A local energy with a node for a quadratic-plus-quartic potential in four dimensions

(a) A particle in four dimensions has H = −∇² + V with V = 4r⁴ − 2r² (ħ²/2m = 1). E₀ < E₁ < … are its levels among radial states. Bound the excited level E₁.
(b) E₀ < E₁ < … are its levels with angular momentum ℓ = 1. The rest is as in (a).
(c) E₀ < E₁ < … are its levels with angular momentum ℓ = 3. The rest is as in (a).

Bounds are rounded outwards (lower ones down, upper ones up). Gaps and percentages come from the rounded numbers as printed.

(a) Here ∇²ψ = ψ″ + 3ψ′/r, with weight r³.

Let ξ = P exp(−∫W dr) have one node. States that vanish at ξ's node form a subspace of codimension one, on which Barta's argument works on each side, so E₁ ≥ inf U with U = Hξ/ξ = V + div W − W² + (2WP′ − ∇²P)/P and div W = W′ + 3W/r. W is chosen to cancel the pole, and primes mean d/dr.

Take P = r² − 2/3 and W = 3r. Then
  2WP′ − ∇²P = 12r² − 8 = 12(r² − 2/3)
  V + div W − W² = 4r⁴ − 11r² + 12
  U = 4r⁴ − 11r² + 24
  U − 82/5 = 4r⁴ − 11r² + 38/5 = 4(r² − 11/8)² + 3/80 ≥ 0
so E₁ ≥ 82/5 = 16.4.

Upper bound. The eigenvalues of H on any two-dimensional subspace, its Ritz values, lie above E₀ and E₁ in turn. Take φ = r^(1/4) e^(−7r²/4) and the orthogonal χ = (r² − 9/14)φ. Matrix elements are taken as (g, Hh) = ∫(g′h′ + Vgh). Averaging over the normalized φ², ⟨rⁿ⁺²⟩/⟨rⁿ⟩ = (2n + 9)/14, so ⟨1/r²⟩ = 14/5, ⟨r²⟩ = 9/14, ⟨r⁴⟩ = 117/196, ⟨r⁶⟩ = 1989/2744 and ⟨r⁸⟩ = 5967/5488. Then
  (φ, Hφ) = ⟨4r⁴ + 41r²/4 − 7/4 + 1/(16r²)⟩ = 117/49 + 369/56 − 7/4 + 7/40 = 3627/490
  (φ, Hχ) = ⟨4r⁶ + 215r⁴/28 − 859r²/56 + 27/16 − 9/(224r²)⟩ = 1989/686 + 25155/5488 − 7731/784 + 27/16 − 9/80 = −1377/1715
  (χ, Hχ) = ⟨4r⁸ + 143r⁶/28 − 2673r⁴/98 + 8055r²/392 − 81/56 + 81/(3136r²)⟩ = 5967/1372 + 284427/76832 − 312741/19208 + 72495/5488 − 81/56 + 81/1120 = 86553/24010
  ‖χ‖² = ⟨r⁴ − 9r²/7 + 81/196⟩ = 117/196 − 81/98 + 81/196 = 9/49
The Ritz values solve (E − 3627/490)(E − 9617/490) = 210681/60025, so E₀ ≤ 473/35 − √((599/98)² + 210681/60025) < 7.13 and E₁ ≤ 473/35 + √((599/98)² + 210681/60025) < 19.91.

So 16.40 ≤ E₁ ≤ 19.91, a gap of 28% of the spacing E₁ − E₀ (12.6). Numerically (uncertified) E₁ ≈ 19.706. On the same scale the lower bound misses it by 26%, and the upper by 1.6%.

(b) Writing ψ = rYf(r), with Y a spherical harmonic, makes f a radial function in 6 dimensions, with ∇²f = f″ + 5f′/r and weight r⁵.

States that vanish at ξ's node form a subspace of codimension one, on which Barta's argument works on each side, so E₁ ≥ inf U with U = Hξ/ξ = V + div W − W² + (2WP′ − ∇²P)/P and div W = W′ + 5W/r.

Take P = r² − 1 and W = 3r. Then
  2WP′ − ∇²P = 12r² − 12 = 12(r² − 1)
  V + div W − W² = 4r⁴ − 11r² + 18
  U = 4r⁴ − 11r² + 30
  U − 112/5 = 4r⁴ − 11r² + 38/5 = 4(r² − 11/8)² + 3/80 ≥ 0
so E₁ ≥ 112/5 = 22.4.

Upper bound. Take φ = √r·e^(−2r²) and the orthogonal χ = (r² − 7/8)φ. Averaging over the normalized φ², ⟨rⁿ⁺²⟩/⟨rⁿ⟩ = (n + 7)/8, so ⟨1/r²⟩ = 8/5, ⟨r²⟩ = 7/8, ⟨r⁴⟩ = 63/64, ⟨r⁶⟩ = 693/512 and ⟨r⁸⟩ = 9009/4096. Then
  (φ, Hφ) = ⟨4r⁴ + 14r² − 4 + 1/(4r²)⟩ = 63/16 + 49/4 − 4 + 2/5 = 1007/80
  (φ, Hχ) = ⟨4r⁶ + 21r⁴/2 − 97r²/4 + 19/4 − 7/(32r²)⟩ = 693/128 + 1323/128 − 679/32 + 19/4 − 7/20 = −171/160
  (χ, Hχ) = ⟨4r⁸ + 7r⁶ − 663r⁴/16 + 1215r²/32 − 21/4 + 49/(256r²)⟩ = 9009/1024 + 4851/512 − 41769/1024 + 8505/256 − 21/4 + 49/160 = 14749/2560
  ‖χ‖² = ⟨r⁴ − 7r²/4 + 49/64⟩ = 63/64 − 49/32 + 49/64 = 7/32
The Ritz values solve (E − 1007/80)(E − 2107/80) = 29241/5600, so E₀ ≤ 1557/80 − √((55/8)² + 29241/5600) < 12.22 and E₁ ≤ 1557/80 + √((55/8)² + 29241/5600) < 26.71.

So 22.40 ≤ E₁ ≤ 26.71, a gap of 30% of the spacing E₁ − E₀ (14.3). Numerically (uncertified) E₁ ≈ 26.443. On the same scale the lower bound misses it by 28%, and the upper by 1.9%.

(c) Writing ψ = r³Yf(r), with Y a spherical harmonic, makes f a radial function in 10 dimensions, with ∇²f = f″ + 9f′/r and weight r⁹.

States that vanish at ξ's node form a subspace of codimension one, on which Barta's argument works on each side, so E₁ ≥ inf U with U = Hξ/ξ = V + div W − W² + (2WP′ − ∇²P)/P and div W = W′ + 9W/r.

Take P = r² − 3/2 and W = 10r/3. Then
  2WP′ − ∇²P = 40r²/3 − 20 = (40/3)(r² − 3/2)
  V + div W − W² = 4r⁴ − 118r²/9 + 100/3
  U = 4r⁴ − 118r²/9 + 140/3
  U − 287/8 = 4r⁴ − 118r²/9 + 259/24 = 4(r² − 59/36)² + 31/648 ≥ 0
so E₁ ≥ 287/8 > 35.8.

Upper bound. Take φ = r e^(−9r²/4) and the orthogonal χ = (r² − 4/3)φ. Averaging over the normalized φ², ⟨rⁿ⁺²⟩/⟨rⁿ⟩ = (n + 12)/9, so ⟨1/r²⟩ = 9/10, ⟨r²⟩ = 4/3, ⟨r⁴⟩ = 56/27, ⟨r⁶⟩ = 896/243 and ⟨r⁸⟩ = 1792/243. Then
  (φ, Hφ) = ⟨4r⁴ + 73r²/4 − 9 + 1/r²⟩ = 224/27 + 73/3 − 9 + 9/10 = 6623/270
  (φ, Hχ) = ⟨4r⁶ + 155r⁴/12 − 127r²/3 + 15 − 4/(3r²)⟩ = 3584/243 + 2170/81 − 508/9 + 15 − 6/5 = −1343/1215
  (χ, Hχ) = ⟨4r⁸ + 91r⁶/12 − 617r⁴/9 + 805r²/9 − 24 + 16/(9r²)⟩ = 7168/243 + 20384/729 − 34552/243 + 3220/27 − 24 + 8/5 = 44212/3645
  ‖χ‖² = ⟨r⁴ − 8r²/3 + 16/9⟩ = 56/27 − 32/9 + 16/9 = 8/27
The Ritz values solve (E − 6623/270)(E − 11053/270) = 1803649/437400, so E₀ ≤ 491/15 − √((443/54)² + 1803649/437400) < 24.3 and E₁ ≤ 491/15 + √((443/54)² + 1803649/437400) < 41.2.

So 35.8 ≤ E₁ ≤ 41.2, a gap of 32% of the spacing E₁ − E₀ (16.8). Numerically (uncertified) E₁ ≈ 41.02. On the same scale the lower bound misses it by 31%, and the upper by 1.1%.